Masses 1, 4 and 5 with charges 1, 3 and 2 in a 3D trap, at coupling 0.2

In the 3D continuum (ħ = 1), with no exchange symmetry imposed,
H = p₁²/2 + p₂²/8 + p₃²/10 + r₁²/2 + 3r₂²/2 + r₃² + 0.6/r₁₂ + 0.4/r₁₃ + 1.2/r₂₃.
Bound the lowest energy E.

Final and intermediate bounds are rounded outwards (lower ones down, upper ones up), with their coefficients rounded in the safe direction. Gaps come from the printed bounds.

1. No repulsion. Dropping the positive repulsion leaves independent oscillators, so E ≥ (3/2)(1 + √3/2 + √10/5) ≥ 3.747.

2. Tangents. By convexity in r², g/r ≥ 3g/(2d) − gr²/(2d³):
d = 1.6: 0.6/r₁₂ ≥ 0.5625 − 0.147r₁₂²/2
d = 1.6: 0.4/r₁₃ ≥ 0.375 − 0.098r₁₃²/2
d = 1.2: 1.2/r₂₃ ≥ 1.5 − 0.695r₂₃²/2
The potential is then at least 2.4375 + Σ Kᵢⱼrᵢ·rⱼ/2, with K = [0.755, 0.147, 0.098; 0.147, 2.158, 0.695; 0.098, 0.695, 1.207].

3. A sum of squares. For symmetric B and the mass matrix M, Σ ‖(∇ⱼ + (Br)ⱼ)ψ‖²/(2mⱼ) ≥ 0 says that the kinetic energy plus r·BM⁻¹Br/2 is at least (3/2)Σ Bᵢᵢ/mᵢ. B = [0.86, 0.09, 0.06; 0.09, 2.88, 0.58; 0.06, 0.58, 2.35] leaves
K − BM⁻¹B = [0.012655, −0.00216, 0.00515; −0.00216, 0.00902, −0.0006; 0.00515, −0.0006, 0.0148],
which is diagonally dominant, hence nonnegative. Dropping it, E ≥ 2.4375 + (3/2)(0.86 + 2.88/4 + 2.35/5) ≥ 5.512.

4. A Gaussian trial state. In exp(−r·Cr/20), ⟨pᵢ²⟩ = 0.15Cᵢᵢ, and each Cartesian component has the covariance 5C⁻¹. A component of rᵢⱼ has the variance σ² = 5(C⁻¹ᵢᵢ + C⁻¹ⱼⱼ − 2C⁻¹ᵢⱼ), and ⟨1/rᵢⱼ⟩ = √(2/π)/σ. Take C = [8, 1, 1; 1, 28, 7; 1, 7, 22], whose leading minors are 8, 223, 4500, with C⁻¹ = [567, −15, −21; −15, 175, −55; −21, −55, 223]/4500.
Kinetic energy: 0.075(8 + 28/4 + 22/5) = 1.455
Trap: (15/2)(567 + 3·175 + 2·223)/4500 ≤ 2.5634
Repulsion: √(1800/π)·(0.6/√772 + 0.4/√832 + 1.2/√508) ≤ 2.1233
So E ≤ 1.455 + 2.5634 + 2.1233 ≤ 6.142.

Result: 5.512 ≤ E ≤ 6.142. The gap is 26.3% of the trial energy's rise above step 1, 2.395.

Second case. With no exchange symmetry imposed,
H = p₁²/2 + p₂²/8 + p₃²/10 + r₁²/2 + 3r₂²/2 + r₃² + 1.5/r₁₂ + 1/r₁₃ + 3/r₂₃.

1. No repulsion. As in the last case.

2. Tangents. By convexity in r², g/r ≥ 3g/(2d) − gr²/(2d³):
d = 1.7: 1.5/r₁₂ ≥ 1.3235 − 0.306r₁₂²/2
d = 2: 1/r₁₃ ≥ 0.75 − 0.125r₁₃²/2
d = 1.5: 3/r₂₃ ≥ 3 − 0.889r₂₃²/2
The potential is then at least 5.0735 + Σ Kᵢⱼrᵢ·rⱼ/2, with K = [0.569, 0.306, 0.125; 0.306, 1.805, 0.889; 0.125, 0.889, 0.986].

3. A sum of squares. B = [0.74, 0.21, 0.07; 0.21, 2.53, 0.85; 0.07, 0.85, 1.99] leaves
K − BM⁻¹B = [0.009395, 0.005875, 0.000715; 0.005875, 0.016175, −0.001625; 0.000715, −0.001625, 0.008455],
which is diagonally dominant, hence nonnegative. Dropping it, E ≥ 5.0735 + (3/2)(0.74 + 2.53/4 + 1.99/5) ≥ 7.729.

4. A Gaussian trial state. Take C = [7, 2, 1; 2, 25, 9; 1, 9, 17], whose leading minors are 7, 171, 2351, with C⁻¹ = [344, −25, −7; −25, 118, −61; −7, −61, 171]/2351.
Kinetic energy: 0.075(7 + 25/4 + 17/5) ≤ 1.2488
Trap: (15/2)(344 + 3·118 + 2·171)/2351 ≤ 3.3178
Repulsion: √(940.4/π)·(1.5/√512 + 1/√529 + 3/√411) ≤ 4.4595
So E ≤ 1.2488 + 3.3178 + 4.4595 ≤ 9.027.

Result: 7.729 ≤ E ≤ 9.027. The gap is 24.6% of the trial energy's rise above step 1, 5.28.

Third case. With no exchange symmetry imposed,
H = p₁²/2 + p₂²/8 + p₃²/10 + r₁²/2 + 3r₂²/2 + r₃² + 3/r₁₂ + 2/r₁₃ + 6/r₂₃.

1. No repulsion. Dropping the positive repulsion leaves independent oscillators, so E ≥ (3/2)(1 + √3/2 + √10/5) ≥ 3.74.

2. Tangents. By convexity in r², g/r ≥ 3g/(2d) − gr²/(2d³):
d = 2: 3/r₁₂ ≥ 2.25 − 0.375r₁₂²/2
d = 2: 2/r₁₃ ≥ 1.5 − 0.25r₁₃²/2
d = 1.83: 6/r₂₃ ≥ 4.918 − 0.980r₂₃²/2
The potential is then at least 8.668 + Σ Kᵢⱼrᵢ·rⱼ/2, with K = [0.375, 0.375, 0.25; 0.375, 1.645, 0.98; 0.25, 0.98, 0.77].

3. A sum of squares. B = [0.58, 0.29, 0.2; 0.29, 2.31, 1.05; 0.2, 1.05, 1.5] leaves
K − BM⁻¹B = [0.009575, −0.002675, −0.002125; −0.002675, 0.006375, 0.000625; −0.002125, 0.000625, 0.004375],
which is diagonally dominant, hence nonnegative. Dropping it, E ≥ 8.668 + (3/2)(0.58 + 2.31/4 + 1.5/5) ≥ 10.85.

4. A Gaussian trial state. Take C = [6, 3, 2; 3, 23, 11; 2, 11, 15], whose leading minors are 6, 129, 1249, with C⁻¹ = [224, −23, −13; −23, 86, −60; −13, −60, 129]/1249.
Kinetic energy: 0.075(6 + 23/4 + 15/5) ≤ 1.107
Trap: (15/2)(224 + 3·86 + 2·129)/1249 ≤ 4.444
Repulsion: √(499.6/π)·(3/√356 + 2/√379 + 6/√335) ≤ 7.435
So E ≤ 1.107 + 4.444 + 7.435 ≤ 12.99.

Result: 10.85 ≤ E ≤ 12.99. The gap is 23.1% of the trial energy's rise above step 1, 9.25.